Density-matrix bounds for methyl isocyanate (CH₃NCO) as N–C2–O bends, (8e, 6o)

The model geometry is Cs, with these bond lengths in Å: C1–N 1.41; C2–N 1.19; C2–O 1.16; C1–H1, C1–H3 1.09; C1–H2 1.09. Angles: C2–N–C1 148°, O–C2–N 169°, H2–C1–N 108°, H1–C1–N 111°. Dihedrals: H1–C1–N–C2 −61°, O–C2–N–C1 180°, C2–N–C1–H2 180°. From there the angle N–C2–O is set to θ = 90°, 105°, 120°, 135°, 150°, 165° and 180°, the two arms turning rigidly. At each point H is the Coulomb Hamiltonian of 8 electrons in the 6 natural orbitals of a ¹A′ CASSCF/cc-pVDZ solution, with 11 inner orbitals (10 a′, 1 a″) kept full. This finite model is defined by its integrals in double precision, and its lower bounds say nothing about the continuum.

Orbitals at 165° (Cs labels; main atomic weights):
1 (a″): π(C2–N, C2–O); C2 2p 43%, O 2p 33%
2 (a′): π(C2–N, C2–O); C2 2p 39%, O 2p 29%, N 2p 26%
3 (a″): nonbonding; N 2p 49%, O 2p 48%
4 (a′): nonbonding; O 2p 50%, N 2p 43%
5 (a′): π*(C2–N, C2–O); C2 2p 53%, N 2p 21%
6 (a″): π*(C2–N, C2–O); C2 2p 56%, N 2p 24%

E(θ) is H's lowest singlet eigenvalue, in millihartree (mEh) from −206.799 hartree. The correlation energy will mean its depth below the restricted Hartree–Fock solution of H that is reached from Φ, the closed-shell determinant of these orbitals with most weight in that state. How do the lower bounds hold up along this path, and do MP2 or coupled cluster fall below them?

Energy bounds are rounded outwards (lower ones down, upper ones up), and MP2, CCSD and CCSD(T) energies towards E. The bounds' gaps, and the percentages that follow, come from the printed numbers.

⟨H⟩ is linear in the one- and two-electron density matrices (the moments), so its minimum under conditions that every state obeys is a lower bound, here certified in interval arithmetic. The minimizing moments are called the optimum. With annihilators a, occupations n = a†a and their total N, ⟨B†B⟩ ≥ 0 for any linear combination B of monomials aa (D), a†a† (Q) or a†a (G). For aaa (T1) or a†aa (T2), the three-electron terms cancel in ⟨B†B + BB†⟩ ≥ 0. The moments are spin-invariant, and obey the sum rules ⟨X(N − 8)⟩ = ⟨XS_z⟩ = 0 for X = 1 or a†a.

Full CI gives the trial state Ψ (¹A′), which is numerically exact, so the gaps below are the lower bounds' own slack.
θ | natural occupations | weight of Φ | correlation energy | E ≤
90° | 1.99 1.99 1.96 1.78 0.24 0.04 | 0.86 | 117 | 196.900
105° | 1.97 1.95 1.94 1.85 0.19 0.09 | 0.87 | 119 | 111.829
120° | 1.98 1.96 1.95 1.92 0.12 0.08 | 0.91 | 105 | 15.926
135° | 1.98 1.97 1.95 1.94 0.09 0.07 | 0.92 | 95.4 | −39.819
150° | 1.98 1.97 1.96 1.95 0.07 0.06 | 0.93 | 88.1 | −70.791
165° | 1.98 1.98 1.96 1.96 0.06 0.06 | 0.94 | 82.9 | −84.500
180° | 1.98 1.98 1.96 1.96 0.06 0.06 | 0.94 | 80.7 | −84.977

Lower bounds, with each gap as a share of the correlation energy:
θ | DQ | DQG | DQG+T1 | DQG+T1+T2
90° | −54 (214%) | 187.16 (8.3%) | 189.61 (6.2%) | 196.344 (0.48%)
105° | −75.8 (158%) | 103.21 (7.2%) | 104.45 (6.2%) | 111.236 (0.50%)
120° | −166.1 (173%) | 9.64 (6.0%) | 10.57 (5.1%) | 15.553 (0.36%)
135° | −213.5 (182%) | −44.84 (5.3%) | −44.10 (4.5%) | −40.095 (0.29%)
150° | −236.6 (188%) | −74.96 (4.7%) | −74.35 (4.0%) | −71.000 (0.24%)
165° | −245.3 (194%) | −88.08 (4.3%) | −87.56 (3.7%) | −84.662 (0.20%)
180° | −244.4 (198%) | −88.27 (4.1%) | −87.79 (3.5%) | −85.116 (0.17%)
mean seconds | 0.03 | 0.06 | 0.1 | 0.6

Next is the DQG optimum, uncertified. An eigenvalue is the least value of a condition's mean square over B with coefficients of norm 1 (– if above −10⁻⁵).
θ | DQG gap | largest difference from Ψ's occupations | T1 eigenvalue | T2 eigenvalue | gap closed by T1
90° | 9.74 | 0.041 | −0.0092 | −0.017 | 25%
105° | 8.619 | 0.028 | −0.0085 | −0.015 | 14%
120° | 6.286 | 0.016 | −0.0068 | −0.011 | 15%
135° | 5.021 | 0.011 | −0.0052 | −0.0077 | 15%
150° | 4.169 | 0.0075 | −0.0038 | −0.0053 | 15%
165° | 3.58 | 0.0058 | −0.0027 | −0.0037 | 15%
180° | 3.293 | 0.0055 | −0.0024 | −0.0032 | 15%

At 90°, where the DQG gap is largest in mEh, Ψ has the leading weights |222200⟩ 0.863, |222020⟩ 0.101, |221111⟩ 0.018 (digits are occupations of that point's natural orbitals, in order). The DQG optimum violates T2, for example on orbitals 3, 5 [nonbonding] and 6 [π*(C2–N, C2–O)]. Take B₁ = a†₃↓a₆↑a₅↑ and B₂ = a†₅↓a₆↑a₃↑ (braces are anticommutators).
rounded mean of | Ψ | DQG
{B₁†, B₁} = (1−n₃↓)n₅↑n₆↑ + n₃↓(1−n₅↑)(1−n₆↑) = n₃↓ − n₃↓n₅↑ − n₃↓n₆↑ + n₅↑n₆↑ | 0.865 | 0.851
{B₂†, B₂} = n₃↑(1−n₅↓)n₆↑ + (1−n₃↑)n₅↓(1−n₆↑) | 0.010 | −0.001
{B₁†, B₂} = −[n₆↑ + (1−n₆↑)]a†₅↑a†₅↓a₃↓a₃↑ = −a†₅↑a†₅↓a₃↓a₃↑ | 0.068 | 0.070
The last column's −0.001 for B₂ is already impossible, and the cross term makes it worse. For B = B₁ − 8B₂, ⟨B†B + BB†⟩ = 0.851 − 64×0.001 − 16×0.070 = −0.333, against 0.417 in Ψ. Alone, this 2×2 block gives E ≥ 187.58, closing 4.3% of the gap.

That optimum also violates T1, for example on orbitals 3, 5 [nonbonding] and 6 [π*(C2–N, C2–O)]. Take B₁ = a₆↑a₅↓a₅↑ and B₂ = a₆↑a₃↓a₃↑.
rounded mean of | Ψ | DQG
{B₁†, B₁} = n₅↑n₅↓n₆↑ + (1−n₅↑)(1−n₅↓)(1−n₆↑) = 1 − n₅↑ − n₅↓ − n₆↑ + n₅↑n₅↓ + n₅↑n₆↑ + n₅↓n₆↑ | 0.8656 | 0.8531
{B₂†, B₂} = n₃↑n₃↓n₆↑ + (1−n₃↑)(1−n₃↓)(1−n₆↑) | 0.0110 | 0.0030
{B₁†, B₂} = [n₆↑ + (1−n₆↑)]a†₅↑a†₅↓a₃↓a₃↑ = a†₅↑a†₅↓a₃↓a₃↑ | −0.0680 | −0.0697
In the last column the cross term's size exceeds the Cauchy–Schwarz limit √(0.8531×0.0030) = 0.0506. For B = B₁ + 9B₂, ⟨B†B + BB†⟩ = 0.8531 + 81×0.0030 − 18×0.0697 = −0.1585, against 0.5326 in Ψ. Alone, this 2×2 block gives E ≥ 187.27, closing 1.1% of the gap.

At 165°, Ψ has the leading weights |222200⟩ 0.940, |221111⟩ 0.021, |222020⟩ 0.0092. The DQG optimum violates T2, for example on orbitals 1, 2 [π(C2–N, C2–O)] and 5, 6 [π*(C2–N, C2–O)]. Take B₁ = a†₂↓a₅↑a₁↓ and B₂ = a†₂↓a₆↓a₂↑.
rounded mean of | Ψ | DQG
{B₁†, B₁} = n₁↓(1−n₂↓)n₅↑ + (1−n₁↓)n₂↓(1−n₅↑) = n₂↓ − n₁↓n₂↓ + n₁↓n₅↑ − n₂↓n₅↑ | 0.0106 | 0.0122
{B₂†, B₂} = n₂↑(1−n₂↓)n₆↓ + (1−n₂↑)n₂↓(1−n₆↓) | 0.0039 | 0.0016
{B₁†, B₂} = [(1−n₂↓) + n₂↓]a†₁↓a†₅↑a₆↓a₂↑ = a†₁↓a†₅↑a₆↓a₂↑ | 0.0052 | 0.0055
In the last column the cross term's size exceeds the Cauchy–Schwarz limit √(0.0122×0.0016) = 0.0044. For B = B₁ − 2B₂, ⟨B†B + BB†⟩ = 0.0122 + 4×0.0016 − 4×0.0055 = −0.0034, against 0.0054 in Ψ. Alone, this 2×2 block gives E ≥ −88.02, closing 1.7% of the gap.

At 180°, Ψ has the leading weights |222200⟩ 0.942, |221111⟩ 0.020, |222020⟩ 0.0092. The DQG optimum violates T2, for example on orbitals 1, 2 [π(C2–N, C2–O)], 3, 4 [nonbonding] and 5, 6 [π*(C2–N, C2–O)]. Take B₁ = a†₄↓a₅↑a₃↑, B₂ = a†₂↓a₅↑a₁↑ and B₃ = a†₅↓a₆↑a₅↑.
rounded mean of | Ψ | DQG
{B₁†, B₁} = n₃↑(1−n₄↓)n₅↑ + (1−n₃↑)n₄↓(1−n₅↑) = n₄↓ − n₃↑n₄↓ + n₃↑n₅↑ − n₄↓n₅↑ | 0.0192 | 0.0242
{B₂†, B₂} = n₁↑(1−n₂↓)n₅↑ + (1−n₁↑)n₂↓(1−n₅↑) | 0.0092 | 0.0114
{B₃†, B₃} = n₅↑(1−n₅↓)n₆↑ + (1−n₅↑)n₅↓(1−n₆↑) | 0.0120 | 0.0080
{B₁†, B₂} = [n₅↑ + (1−n₅↑)]a†₂↓a†₃↑a₄↓a₁↑ = a†₂↓a†₃↑a₄↓a₁↑ | 0.0005 | −0.0004
{B₁†, B₃} = −[n₅↑ + (1−n₅↑)]a†₃↑a†₅↓a₆↑a₄↓ = −a†₃↑a†₅↓a₆↑a₄↓ | −0.0128 | −0.0135
{B₂†, B₃} = −[n₅↑ + (1−n₅↑)]a†₁↑a†₅↓a₆↑a₂↓ = −a†₁↑a†₅↓a₆↑a₂↓ | 0.0049 | 0.0052
For B = B₁ − B₂ + 2B₃, the last column gives ⟨B†B + BB†⟩ = 0.0242 + 0.0114 + 4×0.0080 + 2×0.0004 − 4×0.0135 − 4×0.0052 = −0.0064, against 0.0046 in Ψ. Alone, this 3×3 block, the better of two tried, gives E ≥ −88.13, closing 4.3% of the gap.

MP2, CCSD (iterated from the CISD amplitudes) and CCSD(T) are floating-point values for the same H, on the restricted Hartree–Fock solution that Φ relaxes to.
θ | HOMO–LUMO gap (hartree) | MP2 | CCSD | CCSD(T)
90° | 0.43 | 228.4 | 199.4 | 197.74
105° | 0.44 | 139.5 | 128.0 | 115.3
120° | 0.55 | 35.4 | 27.7 | 18.0
135° | 0.62 | −23.7 | −30.2 | −38.29
150° | 0.69 | −56.7 | −62.6 | −69.59
165° | 0.74 | −71.7 | −77.3 | −83.49
180° | 0.76 | −72.6 | −78.0 | −84.02
All the values shown lie above the upper bounds, and so above E.

One point's lower bound and another's upper bound enclose E(90°) − E(180°), which the trial energies put at 281.877.
conditions | at least | at most | width over that
DQG | 187.16 − (−84.977) = 272.137 | 196.900 − (−88.27) = 285.17 | 4.6%
DQG+T1 | 189.61 − (−84.977) = 274.587 | 196.900 − (−87.79) = 284.69 | 3.6%
DQG+T1+T2 | 196.344 − (−84.977) = 281.321 | 196.900 − (−85.116) = 282.016 | 0.25%
DQG+T1+T2 proves that 180° is the lowest of these points in this orbital space, whereas DQG+T1 cannot rule out 165°.